Testing nine moments of two boson modes

The a are boson annihilation operators. Does any state have these means?
  (a) ⟨a₂⟩ = −0.24, ⟨a₁²⟩ = 0.3, ⟨a₁a₂⟩ = −0.04, ⟨a₁a₂²⟩ = −0.1, ⟨a₁²a₂⟩ = 0, ⟨a₂†a₂⟩ = 1.54, ⟨a₁†²a₁²⟩ = 0.1, ⟨a₁†a₂†a₁²⟩ = 0.1, ⟨a₁†a₂†a₁a₂⟩ = 0.28
  (b) ⟨a₂⟩ = −0.56, ⟨a₁²⟩ = 0.24, ⟨a₁a₂⟩ = 0.24, ⟨a₁a₂²⟩ = −0.2, ⟨a₁²a₂⟩ = 0, ⟨a₂†a₂⟩ = 0.48, ⟨a₁†²a₁²⟩ = 0.16, ⟨a₁†a₂†a₁²⟩ = 0.16, ⟨a₁†a₂†a₁a₂⟩ = 0.16
  (c) ⟨a₂⟩ = 0, ⟨a₁²⟩ = 0.1, ⟨a₁a₂⟩ = −0.15, ⟨a₁a₂²⟩ = −0.2, ⟨a₁²a₂⟩ = 0.5, ⟨a₂†a₂⟩ = 0.5, ⟨a₁†²a₁²⟩ = 0.5, ⟨a₁†a₂†a₁²⟩ = 0.5, ⟨a₁†a₂†a₁a₂⟩ = 0.85
  (d) ⟨a₂⟩ = 0.68, ⟨a₁²⟩ = 0.42, ⟨a₁a₂⟩ = −0.18, ⟨a₁a₂²⟩ = 0.1, ⟨a₁²a₂⟩ = 0, ⟨a₂†a₂⟩ = 1.14, ⟨a₁†²a₁²⟩ = 0.74, ⟨a₁†a₂†a₁²⟩ = −0.16, ⟨a₁†a₂†a₁a₂⟩ = 0.04

(a) For A = x₁ + x₂·a₂† + x₃·a₁² + x₄·a₁a₂ with real x, every state has ⟨A†A⟩ = xᵀMx ≥ 0. Here Mᵢⱼ is the real part of ⟨Oᵢ†Oⱼ⟩, for the operators O in A. The given means are real, so the adjoint of each operator has the same mean:
  M₁₁ = 1; M₁₂ = ⟨a₂⟩; M₁₃ = ⟨a₁²⟩; M₁₄ = ⟨a₁a₂⟩
  M₂₂ = 1 + ⟨a₂†a₂⟩; M₂₃ = ⟨a₁²a₂⟩; M₂₄ = ⟨a₁a₂²⟩
  M₃₃ = ⟨a₁†²a₁²⟩; M₃₄ = ⟨a₁†a₂†a₁²⟩
  M₄₄ = ⟨a₁†a₂†a₁a₂⟩
With the given numbers, M = [[1, −0.24, 0.3, −0.04], [−0.24, 2.54, 0, −0.1], [0.3, 0, 0.1, 0.1], [−0.04, −0.1, 0.1, 0.28]]. No principal 2 × 2 minor is negative. Completing squares,
  50xᵀMx = 5(3x₁ + x₃ + x₄)² + (1/5)(5x₁ − 12x₂ − 17x₄)² + (1/2455)(491x₂ − 229x₄)² − (34449/491)x₄².

The squared forms are independent, so a negative coefficient makes xᵀMx negative for some x, and no state has these means. For example, A = 1 + a₁a₂ − 3a₁² demands 1 + 2⟨a₁a₂⟩ − 6⟨a₁²⟩ + ⟨a₁†a₂†a₁a₂⟩ − 6⟨a₁†a₂†a₁²⟩ + 9⟨a₁†²a₁²⟩ ≥ 0, but 1 + 2·(−0.04) − 6·0.3 + 0.28 − 6·0.1 + 9·0.1 = −0.3.

(b) With the given numbers, M = [[1, −0.56, 0.24, 0.24], [−0.56, 1.48, 0, −0.2], [0.24, 0, 0.16, 0.16], [0.24, −0.2, 0.16, 0.16]]. Completing squares,
  25xᵀMx = (3x₁ + 2x₃ + 2x₄)² + (1/4)(8x₁ − 7x₂)² + (1/396)(99x₂ − 20x₄)² − (100/99)x₄².

No state has these means: A = a₂† + 4a₁a₂ − 4a₁² demands 1 + ⟨a₂†a₂⟩ + 8⟨a₁a₂²⟩ − 8⟨a₁²a₂⟩ + 16⟨a₁†a₂†a₁a₂⟩ − 32⟨a₁†a₂†a₁²⟩ + 16⟨a₁†²a₁²⟩ ≥ 0, but 1 + 0.48 + 8·(−0.2) + 16·0.16 − 32·0.16 + 16·0.16 = −0.12.

(c) With the given numbers, M = [[1, 0, 0.1, −0.15], [0, 1.5, 0.5, −0.2], [0.1, 0.5, 0.5, 0.5], [−0.15, −0.2, 0.5, 0.85]]. Completing squares,
  20xᵀMx = (2/15)(15x₂ + 5x₃ − 2x₄)² + (1/15)(3x₁ + 10x₃ + 17x₄)² + (1/485)(97x₁ − 32x₄)² − (2382/485)x₄².

No state has these means: A = a₂† + a₁a₂ − 2a₁² demands 1 + ⟨a₂†a₂⟩ + 2⟨a₁a₂²⟩ − 4⟨a₁²a₂⟩ + ⟨a₁†a₂†a₁a₂⟩ − 4⟨a₁†a₂†a₁²⟩ + 4⟨a₁†²a₁²⟩ ≥ 0, but 1 + 0.5 + 2·(−0.2) − 4·0.5 + 0.85 − 4·0.5 + 4·0.5 = −0.05.

(d) With the given numbers, M = [[1, 0.68, 0.42, −0.18], [0.68, 2.14, 0, 0.1], [0.42, 0, 0.74, −0.16], [−0.18, 0.1, −0.16, 0.04]]. Completing squares,
  50xᵀMx = (1/37)(21x₁ + 37x₃ − 8x₄)² + (5/74)(−33x₁ + 37x₂ + 2x₄)² + (1/58)(233x₁ + 29x₂)² − (28174/29)x₁².

No state has these means: A = 1 − a₂† + 5a₁a₂ demands 2 − 2⟨a₂⟩ + 10⟨a₁a₂⟩ + ⟨a₂†a₂⟩ − 10⟨a₁a₂²⟩ + 25⟨a₁†a₂†a₁a₂⟩ ≥ 0, but 2 − 2·0.68 + 10·(−0.18) + 1.14 − 10·0.1 + 25·0.04 = −0.02.